The electron repulsion of SiCl₂ from density matrices under an energy cap

SiCl₂ lies in the yz plane, with z pointing from Si along the bisector of its two equal bonds. It has Si–Cl = 2.11 Å and ∠ClSiCl = 102°. Ĥ is the Coulomb Hamiltonian of 10 electrons (38 more are frozen) in 8 orbitals: 10a₁² 3b₁² 2a₂² 8b₂² 11a₁² of Hartree–Fock (RHF) in cc-pVDZ, and the 3 virtual combinations closest to the STO-3G space. Its rounded integrals define a finite-basis problem, not the continuum one. Energies are in mEh, with totals counted from E(RHF) = −1208.007 Eh. The Fock levels are 10a₁ −514 (88% on Cl), 3b₁ −502 (90% on Cl), 2a₂ −471 (100% on Cl), 8b₂ −457 (100% on Cl), 11a₁ −380 (62% on Si), 4b₁ 90 (90% on Si), 12a₁ 266 (70% on Si) and 9b₂ 268 (77% on Si). Percentages are uncertified weights of orbitals on sets of like atoms and, below, of vectors in excitations i → a of the RHF determinant (only the largest are listed).

ψ is the lowest of 318 ¹A₁ states (in C₂v), and A is the electron repulsion, Σ1/r_ij over pairs of the 10 active electrons (in Eh). Operators are projected on these states. Enclose ⟨A⟩ in ψ by semidefinite programs over the 319 elements of the one- and two-electron density matrices, given the electron number N, the spin S and an upper bound U on the energy. Bounds are rounded outwards. Widths are taken from the printed bounds; other table entries, intermediate steps and diagnostics use unrounded values.

On the ¹A₁ states, verified factorizations give A₋ = 11.94 ≤ A ≤ A₊ = 14.99. Every state has ⟨O†O⟩ ≥ 0 for O ~ aa (D), a†a† (Q) and a†a (G), and ⟨O†O + OO†⟩ ≥ 0 for aaa (T1) and a†aa (T2). For O ~ a†a that keep its spin and spatial symmetry, the eigenstate ψ also obeys 5 Brillouin equations ⟨[Ĥ, O]⟩ = 0 (B) and, being the lowest, stability, ⟨[O†, [Ĥ, O]]⟩ ≥ 0 (St). So ⟨A⟩ lies between the extremes of A over all density matrices that pass these tests and have ⟨Ĥ⟩ ≤ U; no gap is needed. With U = −16.05, from full CI, verified dual solutions give these intervals, whose widths are in units of 0.0203, the distance from RHF's 12.2754 to the uncertified true 12.2551:
conditions | largest block | seconds | energy ≥ | ⟨A⟩ | width
D and occupations ≤ 2 | 13 | 0.41 | −4433 | [7.82, 12.72] | 240
DQ | 13 | 0.52 | −46 | [12.00, 12.38] | 19
DQG | 18 | 0.91 | −17.3 | [12.221, 12.284] | 3.1
DQG + B | 18 | 1.2 | −17.3 | [12.244, 12.260] | 0.79
DQG + T1 + T2 | 132 | 26 | −16.083 | [12.249, 12.261] | 0.59
DQG + T1 + T2 + B | 132 | 24 | −16.083 | [12.2538, 12.2562] | 0.12

B removes 75% of the DQG width. It cannot raise the energy bound, since the relaxed set is closed under orbital rotations. T1 and T2 take the distance from that bound to U from 1.25 to 0.033, for which a square-root law predicts a width of 0.063×√(0.033/1.25) ≈ 0.010; it is 0.012. Keeping occupations between 0 and 2, DQG + B gives [12.239, 12.263] without D, [12.214, 12.262] without Q and [12.05, 12.27] without G.

On states of this N and S, with the squares O†O sorted by O's spin, the DQG certificates read, with rounded multipliers, A − 12.221 ⪰ 0.0124(U − Ĥ) + squares, whose mean in ψ includes 66% from singlet G, 15% from singlet Q and 11% from triplet G; and 12.284 − A ⪰ 0.0141(U − Ĥ) + squares, whose mean in ψ includes 64% from singlet G, 16% from triplet G and 13% from singlet Q. DQG's extreme one-electron density matrices (uncertified) differ most in:
element | at the minimum | in ψ | at the maximum
11a₁–12a₁ | −0.030 | 0.029 | 0.090
3b₁–4b₁ | 0.070 | 0.041 | 0.022
10a₁–12a₁ | 0.017 | 0.004 | −0.005
4b₁ | 0.032 | 0.026 | 0.025
The minimum has |⟨[Ĥ, O]⟩| = 57 for the rotation of 11a₁ into 12a₁, and a violated doublet T2 condition, led by a†(12a₁) a(9b₂) a(11a₁). The maximum has |⟨[Ĥ, O]⟩| = 59 for the rotation of 11a₁ into 12a₁, and a violated doublet T2 condition, led by a†(12a₁) a(9b₂) a(11a₁).

Looser caps give these intervals, beside the extremes over genuine states under the same cap:
cap U | all ¹A₁ states (uncertified) | DQG | DQG + B | DQG + B + St
none | – | [11.91, 15.00] | [12.07, 14.97] | [12.07, 13.35]
0 (RHF) | [12.16, 12.38] | [12.14, 12.39] | [12.222, 12.290] | [12.222, 12.290]
−15.7 (CISD) | [12.238, 12.272] | [12.217, 12.288] | [12.242, 12.261] | [12.242, 12.261]
−16.05 (full CI) | [12.2527, 12.2575] | [12.221, 12.284] | [12.244, 12.260] | [12.244, 12.260]

Under the RHF and CISD caps, DQG + B gives a narrower interval than perfect knowledge of which density matrices belong to states would. With no cap, B and St leave 41% of DQG's interval, and B alone 94%. The RHF value, 12.27543, is first excluded by DQG + B, and DQG + T1 + T2 + B proves that correlation in this space lowers ⟨A⟩ by 0.0192 to 0.0217 Eh.